Spectral gap of a quantum graph with ten vertices and 15 wires

The wires are AB, AC, AE, AH, BC, BD, BE, CD, CF, DF, DG, EH, FI, GH, GJ of length 1. The Hamiltonian is −d²/dx², with ψ continuous and outgoing slopes that add up to zero at each vertex, so λ₁ = 0. Bound the gap λ₂. Then enclose the next levels.

Bounds are rounded outwards (lower ones down, upper ones up). Percentages and ratios come from the printed bounds.

Cutting FI or GJ disconnects the graph, so rearrangement compares it only with an interval of the same length 15 (Nicaise): λ₂ ≥ π²/225 ≥ 0.0438.

From above, take ψ linear on each wire, with A = −2, B = 0, C = 3, D = 2, E = −4, F = 8, G = −5, H = −5, I = 12, J = −7.

wire | ℓ | ∫ψ′² | ∫ψ | ∫ψ²
AB | 1 | 4 | −1 | 4/3
AC | 1 | 25 | 1/2 | 7/3
AE | 1 | 4 | −3 | 28/3
AH | 1 | 9 | −7/2 | 13
BC | 1 | 9 | 3/2 | 3
BD | 1 | 4 | 1 | 4/3
BE | 1 | 16 | −2 | 16/3
CD | 1 | 1 | 5/2 | 19/3
CF | 1 | 25 | 11/2 | 97/3
DF | 1 | 36 | 5 | 28
DG | 1 | 49 | −3/2 | 19/3
EH | 1 | 1 | −9/2 | 61/3
FI | 1 | 16 | 10 | 304/3
GH | 1 | 0 | −5 | 25
GJ | 1 | 4 | −6 | 109/3
all | 15 | 203 | −1/2 | 875/3

With its mean removed, λ₂ ≤ 203/(875/3 − (−1/2)²/15) = 4060/5833 ≤ 0.6961.

On all such functions, ∫ψ′² − 0.69∫ψ² has the diagonal (3.08, 3.08, 3.08, 3.08, 2.31, 2.31, 2.31, 2.31, 0.77, 0.77) and the off-diagonals −1.115 for ℓ = 1. Of its pivots 3.08, 2.68, 1.81, 0.932, −3.51, 3.96, 2.28, 2.29, 0.070, 0.0080, one is negative, so these functions' gap exceeds 0.69. The rest of a general ψ vanishes at the vertices, adds its energy without a cross term, and costs at least π². By Cauchy–Schwarz, 1/λ₂ ≤ 1/0.69 + 1/π², so λ₂ ≥ 0.6449. Dividing the wires into equal elements, the same two arguments give:

length | nodes | lower | upper | width/upper | time
1 | 10 | 0.646 | 0.692 | 6.6% | 2 ms
1/2 | 25 | 0.652 | 0.664 | 1.8% | 3 ms
1/4 | 55 | 0.6543 | 0.6571 | 0.43% | 5 ms
1/8 | 115 | 0.65468 | 0.65537 | 0.11% | 20 ms

On a wire of length ℓ, a solution of energy k² is fixed by its end values, which allows an exact count. The number of levels below k² is Σ⌊kℓ/π⌋ plus the number of negative Gaussian pivots of the vertex matrix with diagonal Σ cot kℓ and off-diagonals −1/sin kℓ.

Here every kℓ is below π, so only the pivots count.

k | pivots, A to J | count
0.8092 | 3.81, 3.31, 2.24, 1.15, −4.43, 4.88, 2.82, 2.83, 0.084, 2.8×10⁻⁵ | 1
0.80921 | 3.81, 3.31, 2.24, 1.15, −4.43, 4.88, 2.82, 2.83, 0.084, −0.00012 | 2

The count alone gives 0.654804 ≤ λ₂ ≤ 0.654821, and its lower bound is 15 times the first one.

The same count encloses the next levels, here beside Friedlander's lower bound (nπ/30)² and the levels ((n − 1)π/15)² of an interval, which are no bound in general.

n | Friedlander | interval | lower | upper
3 | 0.0986 | 0.175 | 0.8454 | 0.8455
4 | 0.175 | 0.395 | 1.686 | 1.687
5 | 0.274 | 0.702 | 2.816 | 2.817
6 | 0.394 | 1.10 | 2.851 | 2.853
7 | 0.537 | 1.58 | 3.939 | 3.940
8 | 0.701 | 2.15 | 4.272 | 4.273
9 | 0.888 | 2.81 | 5.396 | 5.398
10 | 1.09 | 3.55 | 6.065 | 6.067
11 | 1.32 | 4.39 | 9.869 | 9.870
12 | 1.57 | 5.31 | 9.869 | 9.870